Barta's bound for the Heisenberg model on a 16-site fragment of the square lattice

For 16 spins 1/2, H = Σ Sᵢ·Sⱼ over 23 bonds: 1–2, 1–3, 2–4, 3–4, 3–7, 4–5, 4–8, 5–6, 5–9, 6–10, 7–8, 7–11, 8–9, 8–12, 9–10, 9–13, 10–14, 11–12, 11–15, 12–13, 12–16, 13–14, 15–16. Bound the lowest energy E with total Sᶻ = 0, and the step from E to the lowest energy with Sᶻ = 1.

Bounds are rounded outwards (lower ones down, upper ones up) unless marked “about”. Errors and the step's range come from the printed bounds.

Rotating the sublattice {1,4,6,7,9,12,14,15} by π about z (Marshall) makes every exchange element −1/2, so E ≥ min Hψ/ψ for any ψ > 0 on the 12,870 configurations with 8 spins down. By Lieb–Mattis the ground state has spin (8 − 8)/2 = 0, so E is its energy. If a counts antiparallel bonds, ψ = 1 has Hψ/ψ = 5.75 − a. As a is at most 23 and averages 23×2×8×8/(16×15) = 184/15, −17.25 ≤ E ≤ −6.516.

Take ψ = tᵃ with t = 1.28. Exchanging an antiparallel bond's spins adds −½t^(the change in a) to the diagonal energy. The worst configuration at each a:
a | configurations | down spins of the worst | Hψ/ψ
23 | 2 | {1,4,6,7,9,12,14,15} | −5.75 − ½(2t⁻² + 6t⁻³ + 4t⁻⁴ + 8t⁻⁵ + 3t⁻⁶) ≥ −10.042
21 | 4 | {2,3,5,8,10,11,13,15} | −4.75 − ½(t² + t⁻¹ + 2t⁻² + 6t⁻³ + 3t⁻⁴ + 6t⁻⁵ + 2t⁻⁶) ≥ −9.660
20 | 18 | {1,4,5,7,10,12,13,15} | −4.25 − ½(4t⁻¹ + 6t⁻² + 8t⁻³ + 2t⁻⁴) ≥ −9.924
19 | 42 | {2,3,5,7,10,12,13,15} | −3.75 − ½(t + 1 + 4t⁻¹ + 5t⁻² + 8t⁻³) ≥ −9.886
18 | 132 | {1,4,6,8,9,12,14,15} | −3.25 − ½(t⁵ + 4t⁻¹ + 4t⁻² + 9t⁻³) ≥ −9.897
17 | 230 | {1,4,6,7,8,12,14,15} | −2.75 − ½(t⁶ + 6t⁻¹ + 6t⁻² + 4t⁻³) ≥ −10.078
16 | 554 | {1,5,6,7,8,12,14,15} | −2.25 − ½(2t² + 3t + 2 + 4t⁻¹ + 3t⁻² + 2t⁻³) ≥ −9.764
15 | 1064 | {2,3,5,9,10,11,13,15} | −1.75 − ½(t⁶ + t² + 2t + 1 + 5t⁻¹ + 3t⁻² + 2t⁻³) ≥ −9.894
14 | 1534 | {1,6,7,8,9,12,13,15} | −1.25 − ½(t⁶ + t³ + 2t + 3 + 4t⁻¹ + 2t⁻² + t⁻³) ≥ −9.689
13 | 2116 | {1,3,5,9,10,11,13,15} | −0.75 − ½(t⁶ + 2t² + 4t + 2 + 4t⁻¹) ≥ −9.710
12 | 2422 | {1,4,5,8,9,12,13,15} | −0.25 − ½(2t⁵ + 2t³ + 2t + 2 + 2t⁻¹ + 2t⁻²) ≥ −9.455
11 | 2106 | {1,6,7,8,9,11,12,13} | 0.25 − ½(t⁶ + t⁴ + 2t³ + t² + 2t + 1 + 3t⁻¹) ≥ −9.160
10 | 1296 | {2,4,5,8,9,12,13,15} | 0.75 − ½(3t⁵ + 2t³ + t² + t + 1 + t⁻¹ + t⁻²) ≥ −9.157
9 | 758 | {2,4,5,8,9,11,12,13} | 1.25 − ½(2t⁵ + t⁴ + 3t³ + t² + t + 1) ≥ −8.634
8 | 404 | {1,3,6,7,10,11,14,15} | 1.75 − ½(4t⁵ + 2t³ + 2t²) ≥ −8.858
7 | 138 | {2,4…10} | 2.25 − ½(t⁶ + t⁵ + 2t³ + 2t² + 1) ≥ −5.903
6 | 30 | {3…10} | 2.75 − ½(t⁶ + t⁵ + 2t⁴ + 2t³) ≥ −5.949
5 | 20 | {1,2,3,4,7,8,11,12} | 3.25 − ½(t⁶ + t⁵ + 2t³ + t²) ≥ −3.584
So E ≥ −10.078. Raising t worsens the row a = 17, and lowering it a = 23. Numerically, those values of a hold 13% and 9.9% of the true state's weight.

For comparison, H is the sum of the stars of 2, 3 and 4 bonds around {1,4,6,7,9,12,14,15}, with the minima −(2 + 2)/4, −(3 + 2)/4 and −(4 + 2)/4, so E ≥ −4×1 − 1.25 − 3×1.5 = −9.75.

The eigenvector certifies −8.96859 ≤ E ≤ −8.96858. Barta's and Rayleigh's bounds, each optimized, with parameters counted after symmetry and errors relative to that upper end:
  tᵃ (1 parameter): −10.071 (12%) and −8.476 (5.5%)
  a factor per bond (13 parameters, 0.2 s): −9.665 (7.8%) and −8.649 (3.6%)
  + pairs at distance 2 (32 parameters, 0.6 s): −9.468 (5.6%) and −8.856 (1.3%)
  + all pairs (56 parameters, 3 s): −9.275 (3.4%) and −8.926 (0.47%)
Rayleigh's best t is about 1.425, and at its unrounded value Barta's bound is about −14.9.

With 7 spins down, such functions give [−8.888, −8.423]. So by them alone the singlet–triplet gap lies between −8.888 + 8.926 = 0.038 and −8.423 + 9.275 = 0.852. That sector's eigenvector certifies [−8.45966, −8.45965], and the two eigenvectors narrow the difference to [0.50892, 0.50894].